Choosing N-representability conditions beyond P, Q and G: 7 electrons in 6 orbitals of the radical O=N[CH]S with its O–N–C–S dihedral at 150°

The radical CH₂NOS (SMILES O=N[CH]S), turned about its N–C bond so that the dihedral O–N–C–S is 150° (from 0°). Bond lengths in Å: O–N 1.22; N–C 1.24. We keep 7 electrons in 6 localized ROHF/6-31G orbitals of the doublet, and freeze the other 32. Filled in the mean field: 1 = σ(O–N), 2 = π(O–N), 3 = π(N–C). Half filled: 4 = π*(O–N). Empty: 5 = π*(N–C), 6 = σ*(O–N).

H = Σ h_pq E_pq + ½ Σ (pq|rs)(E_pq E_rs − δ_qr E_ps), where E_pq = a_p†a_q + b_p†b_q, and a and b annihilate up and down electrons. Our bounds are for this finite model, defined by these rounded integrals, with h_pq = h_qp, (pq|rs) = (qp|rs) = (rs|pq) and all others zero. Repulsion integrals under 15 were replaced by their mean field. All energies are in millihartree.
h11 = −4725, h22 = −3622, h33 = −3121, h44 = −3214, h55 = −2751, h66 = −3274, h12 = 14, h13 = −20, h14 = −80, h16 = 175, h23 = −2, h24 = 79, h26 = 11, h34 = −53, h35 = −653, h45 = 40, h46 = −46, h56 = −51
(11|11) = 870, (11|22) = 595, (11|33) = 442, (11|44) = 592, (11|55) = 455, (11|66) = 795, (22|22) = 575, (22|33) = 433, (22|44) = 519, (22|55) = 431, (22|66) = 581, (33|33) = 515, (33|44) = 357, (33|55) = 501, (33|66) = 438, (44|44) = 599, (44|55) = 373, (44|66) = 601, (55|55) = 511, (55|66) = 455, (66|66) = 787
(12|12) = 64, (13|13) = 26, (14|14) = 30, (15|15) = 25, (16|16) = 199, (23|23) = 19, (24|24) = 164, (25|25) = 17, (26|26) = 37, (35|35) = 152, (36|36) = 18, (46|46) = 37, (56|56) = 25
(11|12) = −21, (11|14) = 24, (11|24) = 31, (11|26) = −29, (11|34) = 16, (11|35) = 153, (11|45) = −20, (11|46) = 19, (22|12) = 17, (22|16) = −39, (22|24) = −51, (22|35) = 126, (33|16) = −92, (33|24) = −88, (33|26) = 21, (33|35) = 45, (44|14) = 16, (44|16) = 77, (44|24) = 88, (44|26) = −22, (44|34) = 21, (44|35) = 87, (44|45) = −21, (44|46) = 21, (55|16) = −78, (55|24) = −71, (55|35) = 29, (66|12) = −28, (66|14) = 23, (66|16) = 24, (66|24) = 39, (66|26) = −20, (66|34) = 16, (66|35) = 145, (66|45) = −21
(12|16) = −27, (12|24) = −40, (12|46) = 32, (13|15) = 23, (13|36) = −19, (13|56) = −22, (14|16) = 18, (14|24) = 20, (14|26) = 17, (14|46) = 19, (15|36) = −18, (15|56) = −20, (16|24) = 128, (16|26) = −32, (16|35) = −51, (16|46) = 20, (23|25) = 15, (24|26) = −27, (24|35) = −36, (36|56) = 19

How cheaply can we bound the energy E of the lowest doublet to within 0.3? The variational 2-RDM (two-electron reduced density matrix) lower bound, or bootstrap, is a semidefinite program. Its unknowns are the one- and two-body moments (expectation values), and it minimizes ⟨H⟩ under conditions that the true state meets. The moments that it finds, the minimizer, need not be those of any state. They can be taken real, and averaged over spin rotations. For an open shell, averaging over rotations makes the program smaller but the bound weaker. We start with the sum rules ⟨N⟩ = 7, ⟨E_pq N⟩ = 7⟨E_pq⟩ and ⟨S²⟩ = ¾, and with ⟨O†O⟩ ≥ 0 for every O that removes two electrons (the P condition), adds two (Q) or moves one (G). At each step we try further conditions, going on to larger ones, up to a limit, if none gains much. We shortlist them by their results, and from that list keep the cheapest that meets the target, or else the cheapest that gains at least three quarters as much as the best.

For orbital 1, say, α1 = a1†a1, β1 = b1†b1, α1′ = 1 − α1, n1 = E11, m1 = 2 − n1, S1 is its spin, and z1, s1 and d1 project on zero, single and double occupation. A configuration lists the number of electrons in each orbital. The upper bound comes from a trial state, here the lowest doublet eigenvector, at −15848.349. Its main configurations, with their weights rounded down, are 222100 95.3%, 220120 2.9%, 112201 0.66%, 022102 0.39%, 121111 0.13%, 211210 0.13%. Numbers are computed in floating point unless they are called proved. Proved bounds are rounded outwards. Unproved energies and gains can be off by 1 in their last digit, as we round them so that they add up. Working uses the printed numbers, an expectation value given without working uses the unrounded moments, and a 0 may be a small number rounded.

Step 1. P, Q and G give −15855.456, which leaves a gap of 7.107. We show a few of the moments, rounded, in units of 10⁻⁴. We mostly pick ones that differ a lot from the trial state's, or that a test below depends on.
moment | meaning | trial state | minimizer
d6 | σ*(O–N) doubly occupied | 51 | 87
n5n6 | electrons in π*(N–C) times electrons in σ*(O–N) | 29 | 249
S1·S6 | spin correlation of σ(O–N) and σ*(O–N) | −52 | −53
S3·S4 | spin correlation of π(N–C) and π*(O–N) | −1 | 67
S5·S6 | spin correlation of π*(N–C) and σ*(O–N) | −10 | −18
E53² | a pair from π(N–C) to π*(N–C) | −3422 | −3554
E41E62 | electrons from σ(O–N) to π*(O–N) and from π(O–N) to σ*(O–N) | 399 | 245
Against the trial state, the minimizer changes the terms of H that move no electrons by +11.11. Among the others, it saves most on moving two electrons from σ(O–N) and π(O–N) to π*(O–N) and σ*(O–N) (−4.23), then a pair from π(N–C) to π*(N–C) (−2.01), then an electron from π(O–N) to π*(O–N) (−1.58).

Erdahl's T1 condition is ⟨O†O + OO†⟩ ≥ 0 for any sum O of products of three annihilators. The three-body terms cancel. T2 is like T1, but for products of a creator followed by two annihilators. The negative eigenvalues of the whole T1 matrix, over spin orbitals, add up to −1040 in those units, with most weight on products of the orbitals 345 (14%), 146 (8%), 135 (7%) and 246 (7%). Those of T2 add up to −5193, led by 6†16 (4%), 3†34 (3%), 5†35 (3%) and 4†35 (3%).

To find the numbered tests, we scan thousands of simple inequalities at the minimizer, and pick a few that it breaks, favouring short ones with a large estimated gain.

(1) W = 2 S1·S6 + S5·S6 vanishes unless σ*(O–N) has an unpaired electron. If only orbital 1 has one too, W ≥ −3/2, and if only 5 has, W ≥ −¾. If both have, W is ¾ in the quartet and −¾ ± ½√3 in the doublets. So, rounding down, W ≥ −(13/8) s6.
⟨(13/8) s6 + 2 S1·S6 + S5·S6⟩ = (13/8)(60) + 2(−53) + (−18) = −26.5, which is impossible. The trial state gives 37.

(2) X = α1′ + β6 − α6 takes integer values, so X(X − 1) ≥ 0.
⟨½X(X − 1)⟩ = ⟨α6 − α1′α6 + α1′β6 − α6β6⟩ = 117 − 103 + 68 − 87 = −5, which is impossible. The trial state gives 11.8. Mixing in 5/16.8 ≈ 30% of the trial state would repair it, so alone it can close at most that much of the gap.

T2′ extends T2 by letting each of its two squares add its own single annihilators, on any of the same orbitals, to O. Braces limit O to some orbitals. Three sets in braces give the orbitals for each of O's three factors. Doublet or quartet limits O to that spin. We can ask that a few orbitals have a positive reduced density matrix, with only the electron numbers and spins that the other orbitals can complete. Its higher moments are new unknowns, shared with any other condition on those orbitals.
A condition's cost is its number of Lagrange multipliers: one for an equation or inequality, and r(r + 1)/2 for each spin block with r rows, which makes 2034 for P, Q and G. Its least eigenvalue is that of its matrix at the current minimizer, in the moments' units, with a row for each distinct product of operators. Its gain is the rise in the bound when we add it and solve again. A density matrix has a row for each allowed state. Higher moments are chosen to make the least eigenvalue as large as possible, even where kept conditions share them.
To search for good orbitals for a type of condition, we estimate the gains of many choices, solve with up to three of the most promising, and list the best. Other candidates may just take the orbitals of a numbered test. In all we solve with 19 conditions, and list 10.
condition | cost | least eigenvalue | gain
(2) alone | 1 | – | 0.057
density matrix of {1,6} | 15 | −1.4 | 0.059
quartet T1 on {1,2,4,5,6} | 55 | −12 | 0.243
T2′ on {1,6} | 81 | −5.7 | 0.059
density matrix of {1,5,6} | 104 | −1.7 | 0.288
T2′ on {3,5}†{6}{1,6} | 108 | −13 | 0.142
(1) for every choice of orbitals | 120 | – | 0.105
T2 on {1,6}†{1,4}{4,6} | 126 | −27 | 0.336
T1 on {1,6}{1,2,4}{2,4,6} | 181 | −39 | 1.501
density matrices of all pairs | 225 | −33 | 0.190
We keep T1 on {1,6}{1,2,4}{2,4,6}, and the gap falls to 5.606.

Step 2.
moment | meaning | trial state | minimizer
z3 | π(N–C) empty | 306 | 344
m1n5 | holes in σ(O–N) times electrons in π*(N–C) | 29 | 168
S3·S4 | spin correlation of π(N–C) and π*(O–N) | −1 | 58
E31E65 | electrons from σ(O–N) to π(N–C) and from π*(N–C) to σ*(O–N) | 198 | 299
E41E62 | electrons from σ(O–N) to π*(O–N) and from π(O–N) to σ*(O–N) | 399 | 285

The negative eigenvalues of T1 add up to −837, led by 345 (18%), 156 (11%), 135 (7%) and 136 (6%). Those of T2 add up to −4050, led by 5†35 (5%), 3†34 (4%), 4†35 (4%) and 3†35 (4%).

(3) The spin of π*(O–N) can couple to π(N–C) only while that holds one electron, and S3·S4 is −¾ in a singlet and ¼ in a triplet. So S3·S4 ≤ ¼ s3.
⟨¼ s3 − S3·S4⟩ = ¼(29) − 58 ≈ −51, which is impossible. The trial state gives 7.6.

(4) This tests the amplitude for moving a pair from π(N–C) to π*(N–C) with the T2 operators u = b3†a3a6, v = b3†a1a5 and w = b5†a1a3, writing (u,v) for ⟨u†v + vu†⟩.
(u,u) = ⟨α3β3′α6 + α3′β3α6′⟩ = ⟨α3′ − α3′β3′ − α3′α6 + β3′α6⟩ = 358 − 344 − 35 + 32 = 11
(v,v) = ⟨α1β3′α5 + α1′β3α5′⟩ = ⟨α1′ − α1′β3′ − α1′α5 + β3′α5⟩ = 99 − 34 − 40 + 345 = 370
(w,w) = ⟨α1α3β5′ + α1′α3′β5⟩ = ⟨1 − α1′ − α3′ − β5 + α1′α3′ + α1′β5 + α3′β5⟩ = 10000 − 99 − 358 − 380 + 30 + 44 + 345 = 9582
(u,v) = ⟨a3†a6†a5a1⟩ = 83
(u,w) = ⟨a6†b5†b3a1⟩ = 258
(v,w) = ⟨−a5†b5†b3a3⟩ = 1783
For O = 11u − 7v + w, (O,O) = 121(11) + 49(370) + 9582 − 154(83) + 22(258) − 14(1783) = −3025, which is impossible. The trial state gives 900.

We solve with 21 conditions, and list 12.
condition | cost | least eigenvalue | gain
density matrix of {3,4} | 15 | −31 | 0.064
(3) for every choice of orbitals | 30 | – | 0.039
T2′ on {3,4} | 81 | −78 | 0.053
T2′ on {3,4,5}†{3}{3,5} | 126 | −50 | 0.153
quartet T1 | 210 | −12 | 0.267
density matrices of all pairs | 225 | −31 | 0.215
T2 on {3,5}†{1,3}{3,5,6} | 308 | −22 | 0.333
T2 on {3,5}†{1,6}{1,3,5} | 308 | −33 | 0.531
density matrices of {1,4,5}, {2,4,5}, {3,4,5} and {4,5,6} | 416 | −8.3 | 0.404
T1 on {1,6}{5,6}{1,2,3,4,6} | 433 | −28 | 0.461
T2 on {1,3,5}†{1,6}{1,3,5,6} | 786 | −37 | 0.731
T1 on {1,3,4,5,6} | 875 | −83 | 1.356
We keep T1 on {1,3,4,5,6}, and the gap falls to 4.250.

Step 3.
moment | meaning | trial state | minimizer
z1 | σ(O–N) empty | 43 | 50
m2n5 | holes in π(O–N) times electrons in π*(N–C) | 27 | 153
n5n6 | electrons in π*(N–C) times electrons in σ*(O–N) | 29 | 148
E31E65 | electrons from σ(O–N) to π(N–C) and from π*(N–C) to σ*(O–N) | 198 | 281
E41E62 | electrons from σ(O–N) to π*(O–N) and from π(O–N) to σ*(O–N) | 399 | 249

The negative eigenvalues of T1 add up to −338, led by 136 (12%), 235 (11%), 256 (11%) and 126 (7%). Those of T2 add up to −2277, led by 5†35 (3%), 3†35 (3%), 6†16 (3%) and 5†16 (3%).

(5) This tests the amplitude for moving two electrons from σ(O–N) and π*(N–C) to π(N–C) and σ*(O–N) with the T2 operators u = b1†a1a6, v = b2†a2a6, w = b3†a1a5 and x = b4†a2a6.
(u,u) = ⟨α1β1′α6 + α1′β1α6′⟩ = ⟨α1′ − α1′β1′ − α1′α6 + β1′α6⟩ = 94 − 50 − 93 + 60 = 11
(v,v) = ⟨α2β2′α6 + α2′β2α6′⟩ = ⟨α2′ − α2′β2′ − α2′α6 + β2′α6⟩ = 77 − 40 − 40 + 49 = 46
(w,w) = ⟨α1β3′α5 + α1′β3α5′⟩ = ⟨α1′ − α1′β3′ − α1′α5 + β3′α5⟩ = 94 − 24 − 23 + 329 = 376
(x,x) = ⟨α2β4′α6 + α2′β4α6′⟩ = ⟨α6 + α2′β4 − α2′α6 − β4α6⟩ = 116 + 63 − 40 − 81 = 58
(u,v) = ⟨−a1†b2†b1a2⟩ = −15
(u,w) = ⟨−a6†b3†b1a5⟩ = −60
(u,x) = ⟨−a1†b4†b1a2⟩ = −11
(v,w) = 0
(v,x) = ⟨b4†b2α2′ − b4†b2α6⟩ = −4 − (−1) = −3
(w,x) = 0
For O = 6u + 2v + w + x, (O,O) = 36(11) + 4(46) + 376 + 58 + 24(−15) + 12(−60) + 12(−11) + 4(0) + 4(−3) + 2(0) = −210, which is impossible. The trial state gives 346. So alone it can close at most 210/556 ≈ 38% of the gap.

We solve with 20 conditions, and list 11.
condition | cost | least eigenvalue | gain
(5) alone | 1 | – | 0.069
(5) with any coefficients | 10 | −4.7 | 0.086
quartet T1 | 210 | −13 | 0.190
T2 on {1,2,4,5,6}†{6}{1,2} | 265 | −9.6 | 0.072
quartet T2 on {1,3,5,6} | 300 | −9.2 | 0.233
T2 on {1,3,5}†{1,6}{1,3,5,6} | 786 | −8.3 | 0.113
T1 on {1,2,3,5,6} | 875 | −17 | 0.556
T2′ on {1,2,3,5}†{1,2}{5,6} | 1039 | −10 | 0.244
quartet T2 on {1,2,3,5,6} | 1275 | −15 | 0.624
quartet T2 on {1,2,3,4,5}†{1,3,5,6}{2,3,5,6} | 1275 | −16 | 0.658
all of T1 | 2695 | −23 | 1.342
The last addition has cut the gain of T2 on {1,3,5}†{1,6}{1,3,5,6} from 0.731 to 0.113. We keep all of T1, and the gap falls to 2.908.

Step 4.
moment | meaning | trial state | minimizer
m2n5 | holes in π(O–N) times electrons in π*(N–C) | 27 | 98
m3n6 | holes in π(N–C) times electrons in σ*(O–N) | 32 | 102
n5n6 | electrons in π*(N–C) times electrons in σ*(O–N) | 29 | 124
E61² | a pair from σ(O–N) to σ*(O–N) | −1275 | −1337
E42E53 | electrons from π(O–N) to π*(O–N) and from π(N–C) to π*(N–C) | 513 | 662
Against the trial state, the minimizer changes the terms of H that move no electrons by +5.07. Among the others, it saves most on moving a pair from σ(O–N) to σ*(O–N) (−1.24), then two electrons from π(O–N) and π(N–C) to π*(O–N) and π*(N–C) (−1.07), then two electrons from σ(O–N) and π(O–N) to π*(O–N) and σ*(O–N) (−0.96).

The whole T1 matrix has hardly any negative part. The negative eigenvalues of T2 add up to −746, led by 1†16 (6%), 6†16 (5%), 3†35 (5%) and 2†16 (5%).

We solve with 10 conditions, and list 6.
condition | cost | least eigenvalue | gain
quartet T1 | 210 | 0 | 0.000
density matrices of all pairs | 225 | 0.28 | 0.000
T2′ on {1,2,6} | 606 | −1.5 | 0.005
quartet T2 on {1,2,3,4,5}†{1,3,5,6}{2,3,5,6} | 1275 | −6.7 | 0.228
T2′ on {1,2,4,6} | 2928 | −19 | 0.305
quartet T2 | 4095 | −11 | 0.836
We keep quartet T2, and the gap falls to 2.072.

Step 5.
moment | meaning | trial state | minimizer
n5 | electrons in π*(N–C) | 642 | 691
m2n5 | holes in π(O–N) times electrons in π*(N–C) | 27 | 77
n5n6 | electrons in π*(N–C) times electrons in σ*(O–N) | 29 | 85
E42E53 | electrons from π(O–N) to π*(O–N) and from π(N–C) to π*(N–C) | 513 | 688
E61E42 | electrons from σ(O–N) to σ*(O–N) and from π(O–N) to π*(O–N) | −1149 | −1175

The negative eigenvalues of T2 add up to −311, led by 5†35 (9%), 3†35 (9%), 3†33 (4%) and 2†16 (4%).

We solve with 12 conditions, and list 6.
condition | cost | least eigenvalue | gain
density matrix of {1,2,4,6} | 846 | −0.23 | 0.307
quartet T2 on {1,2,3,4,5} | 1275 | 2.3 | 0.000
T2′ on {1,2,4,6} | 2928 | −7.9 | 0.109
T2 on {1,2,3,4,5}†{1,2,3}{4,5,6} | 5130 | −3.9 | 0.048
T2 on {1,2,3,4,5}†{1,2,3,4,5}{1,3,4,5,6} | 17385 | −23 | 0.454
all of T2′ | 30201 | −47 | 1.827
We keep all of T2′, and the gap falls to 0.245.

These five additions cost 38047, and meet the target. Leaving out each addition in turn would lose 0.000, 0.000, 0.003, 0.000 and 1.827. So quartet T2, the costliest that the target can spare, could now be dropped, which would save 4095 and leave a gap of 0.245. For comparison, P, Q and G would leave 2.908 with all of T1 at a cost of 2695, or 0.248 with all of T2′ at a cost of 30201.

For the member of the multiplet with Sz = S, which S₊ annihilates, instead of the average over rotations, P, Q and G alone would cost 5772 and leave an energy gap of 3.855.

For the conditions that we kept, the Lagrange multipliers write H as a constant plus terms with nonnegative expectation values (a sum-of-squares certificate, too long to print). Rounding them and the trial state, checking in exact arithmetic and rounding the result outwards proves −15848.595 ≤ E ≤ −15848.348.
Evaluating the certificate in the trial state shows where the remaining gap is, rounded so as to add up: 0.009 in Q, 0.107 in G, 0.001 in all of T1 and 0.128 in all of T2′. The other conditions have under 0.001 each.